Building the Kantorovich potential of three electrons on 9 sites of a triangular lattice

A finite lattice model has three electrons, at most one per site. Along two unit vectors at 60°, the sites are A (0,0), B (1,0), C (2,0), D (3,0), E (0,1), F (1,1), G (2,1), H (3,1), J (2,2):

  A B C D
   E F G H
        J

The screened pair energy 120 exp(−r/2)/r is rounded to w = 73, 29, 22, 12, 9, 6, 5 at squared distances r² = 1, 3, 4, 7, 9, 12, 13. The mean occupations are ρ = A 0.5, B 0.2, C 0.2, D 0.6, E 0.6, F 0.3, G 0.1, H 0.4, J 0.1. A plan is a mixture of configurations (lists of occupied sites) with these means, and V is the least mean repulsion of any plan. No quantum state with these occupations has less.

The pair energies are
   B  C  D  E  F  G  H  J
A 73 22  9 73 29 12  5  6
B    73 22 73 73 29 12 12
C       73 29 73 73 29 22
D          12 29 73 73 29
E             73 22  9 12
F                73 22 29
G                   73 73
H                      73

Given any potential u on the sites, call a configuration's repulsion minus its sum of u its net energy. If c is the lowest of the 84 net energies, averaging gives V ≥ c + Σ u_i ρ_i. Start from the Fermi–Amaldi potential, 2/3 of Σ_{j≠i} w_ij ρ_j, rounded: u = A 54, B 93, C 87, D 53, E 62, F 83, G 95, H 54, J 53. The lowest is ACJ, with c = 50 − 54 − 87 − 53 = −144, so V ≥ −144 + 193.3 = 49.3.

If every lowest configuration has at most k electrons in a set S, but ρ(S) > k, raising u on S by δ gains δ(ρ(S) − k), until a fuller configuration ties. Each step scans many sets for an S with a large gain. It lists the configurations that are lowest, then one that ties with them soonest and its present net energy.
1. S = ADE has ρ = 1.7 but gets 1 from ACJ. ADF has 2 there, at 67 − 54 − 53 − 83 = −123, so δ = 21. Now u = (75, 93, 87, 74, 83, 83, 95, 54, 53), c = −165, V ≥ 64.
2. S = BDEGH has ρ = 1.9 but gets at most 1 from ACJ, ADF. BDJ has 2 there, at 63 − 93 − 74 − 53 = −157, so δ = 8. Now u = (75, 101, 87, 82, 91, 83, 103, 62, 53), c = −173, V ≥ 71.2.
3. S = ADEH has ρ = 2.1 but gets at most 2 from ADF, BDJ, CEH, DEJ. ADE has 3 there, at 94 − 75 − 82 − 91 = −154, so δ = 19. Now u = (94, 101, 87, 101, 110, 83, 103, 81, 53), c = −211, V ≥ 73.1.
4. S = ABEFGHJ has ρ = 2.2 but gets 2 from ADE, ADF, CEH, DEJ. AFH has 3 there, at 56 − 94 − 83 − 81 = −202, so δ = 9. Now u = (103, 110, 87, 101, 119, 92, 112, 90, 62), c = −229, V ≥ 74.9.
5. S = BDGH has ρ = 1.3 but gets 1 from ADE, ADF, AFH, CEH, DEJ. BEH has 2 there, at 94 − 110 − 119 − 90 = −225, so δ = 4. Now u = (103, 114, 87, 105, 119, 92, 116, 94, 62), c = −233, V ≥ 76.1.
6. S = ABCDGHJ has ρ = 2.1 but gets 2 from ADE, ADF, AFH, BEH, CEH, DEG, DEJ. ADG has 3 there, at 94 − 103 − 105 − 116 = −230, so δ = 3. Now u = (106, 117, 90, 108, 119, 92, 119, 97, 65), c = −239, V ≥ 76.4.

The lowest configurations can now be mixed into ρ, and such a plan attains the bound:
probability | configuration | repulsion | sum of u
0.3 | ADF | 9 + 29 + 29 = 67 | 306
0.2 | BEH | 73 + 12 + 9 = 94 | 333
0.2 | CEH | 29 + 29 + 9 = 67 | 306
0.1 | ADE | 9 + 73 + 12 = 94 | 333
0.1 | ADG | 9 + 12 + 73 = 94 | 333
0.1 | DEJ | 12 + 29 + 12 = 53 | 292
Hence V = 0.3·67 + 0.2·94 + 0.2·67 + 0.1·94 + 0.1·94 + 0.1·53 = 76.4, which is 68.06 below the mean field, Σ_{i<j} w_ij ρ_i ρ_j = 144.46. Relative to that 68.06, the gap was 40% initially, 18% after step 1, 4.8% after step 3 and 0.44% after step 5.

A state with this density exceeds V by its mean net energy above c. The next configurations are ACH (2 above), AEG (2 above), BDE (2 above), ADJ (4 above), AEH (4 above) and AGH (7 above). So any state with this density, quantum or classical, whose repulsion is at most 76.6 has at least 90% of its probability on the eight lowest ones.